Model of an ion on its first red and second blue sidebands: bounds on ⟨a†a⟩

A doublet (σz = ±1, σ₊ = σ₋† = |↑⟩⟨↓|) couples to an untruncated oscillator a. In units of a's quantum,
H = a†a + σz + 0.4(aσ₊ + a†σ₋) + 0.3(a†²σ₊ + a²σ₋).
Enclose ⟨a†a⟩ in the lowest of the states that H connects to |0,↓⟩ (no quanta).

Bounds are rounded outwards (lower ones down, upper ones up), and pivots are rounded down. Widths come from the printed numbers.

aσ₊ annihilates |0,↓⟩, and a†²σ₊ and a†σ₋ alternately generate |0,↓⟩, |2,↑⟩, |3,↓⟩, |5,↑⟩, |6,↓⟩, …. In this chain d(n) = ⟨n|H|n⟩ and β(n) = ⟨n−1|H|n⟩², counting sites from 0.
|3j,↓⟩: d(2j) = 3j − 1, β(2j) = 0.16(3j).
|3j+2,↑⟩: d(2j+1) = (3j+2) + 1 = 3j + 3, β(2j+1) = 0.09(3j+2)(3j+1).
Thus d = −1, 3, 2, 6, 5, 9, 8, 12, … and β = 0, 0.18, 0.48, 1.8, 0.96, 5.04, 1.44, 9.9, ….

The lowest state is a trial state for H + εa†a, whose lowest level therefore obeys E(ε) ≤ E(0) + ε⟨a†a⟩. So E(0) is needed from above, and E(±ε) from below. The state ψ = (100, −11, 3, −1) has Σψ² = 10131 and Σdψ² = −10000 + 363 + 18 + 6 = −9613, and the links subtract 2(1100√0.18 + 33√0.48 + 3√1.8) ≥ 987.1, so ⟨H⟩ ≤ (−9613 − 987.1)/10131 ≤ −1.0463. Its own value of a†a, (242 + 27 + 5)/10131 ≈ 0.0270, is no bound.

For ε = 0.05, d(2j) = 3.15j − 1 and d(2j+1) = 3.15j + 3.1. For any weight q > 0, a link can lower the energy by at most qψ(n)² + (β/q)ψ(n−1)², by a completed square. So H ≥ diag R, with R(n) = d(n) − q(n) − β(n+1)/q(n+1) and q(0) = 0. The weights q(2j) = 0.625(3j) and q(2j+1) = 0.625(3j+2) give
R(2j) = 3.15j − 1 − 0.625(3j) − 0.144(3j+1) = 0.843j − 1.144,
R(2j+1) = 3.15j + 3.1 − 0.625(3j+2) − 0.256 = 1.275j + 1.594.
Beyond site 3, R(n) ≥ R(4) = 0.542 ≥ x = −1.0454, so there the pivots of H − x, eliminated inwards by p(n) = d(n) − x − β(n+1)/p(n+1), are at least q(n). From q(4) = 3.75, rounding down:
p(3): 7.2954 − 0.96/3.75 → 7.0394
p(2): 3.1954 − 1.8/7.0394 → 2.9396
p(1): 4.1454 − 0.48/2.9396 → 3.9821
p(0): 0.0454 − 0.18/3.9821 → 0.0001
All are positive, so E(0.05) ≥ −1.0454.

For ε = −0.05, d(2j) = 2.85j − 1 and d(2j+1) = 2.85j + 2.9. The same q gives R(2j) = 0.543j − 1.144 and R(2j+1) = 0.975j + 1.394. Beyond site 3, R(n) ≥ R(4) = −0.058 ≥ x = −1.048, and from q(4) = 3.75:
p(3): 6.798 − 0.96/3.75 → 6.542
p(2): 2.898 − 1.8/6.542 → 2.6228
p(1): 3.948 − 0.48/2.6228 → 3.7649
p(0): 0.048 − 0.18/3.7649 → 0.0001
So E(−0.05) ≥ −1.048.

Hence ⟨a†a⟩ ≥ (−1.0454 + 1.0463)/0.05 = 0.018 and ⟨a†a⟩ ≤ (−1.0463 + 1.048)/0.05 = 0.034. With more digits in the energies, and ⟨a†a⟩ ≈ 0.0260 as the scale:
last site kept | ε | lower | upper | width/⟨a†a⟩
1 | ±0.1 | −0.007 | 0.056 | 2.4
1 | ±0.01 | −0.28 | 0.33 | 23
1 | ±0.001 | −2.95 | 3.00 | 229
3 | ±0.1 | 0.0243 | 0.0280 | 0.14
3 | ±0.01 | 0.0251 | 0.0270 | 0.073
3 | ±0.001 | 0.018 | 0.034 | 0.62
7 | ±0.1 | 0.0244 | 0.0280 | 0.14
7 | ±0.01 | 0.02585 | 0.02621 | 0.014
7 | ±0.001 | 0.026011 | 0.026046 | 0.0013

The curvature −E″(0) ≈ 0.034 adds about 0.034|ε| to the width at small ε, while errors in the energies are divided by |ε|. From the row with last site 7 and ε = ±0.001, 0.026011 ≤ ⟨a†a⟩ ≤ 0.026046.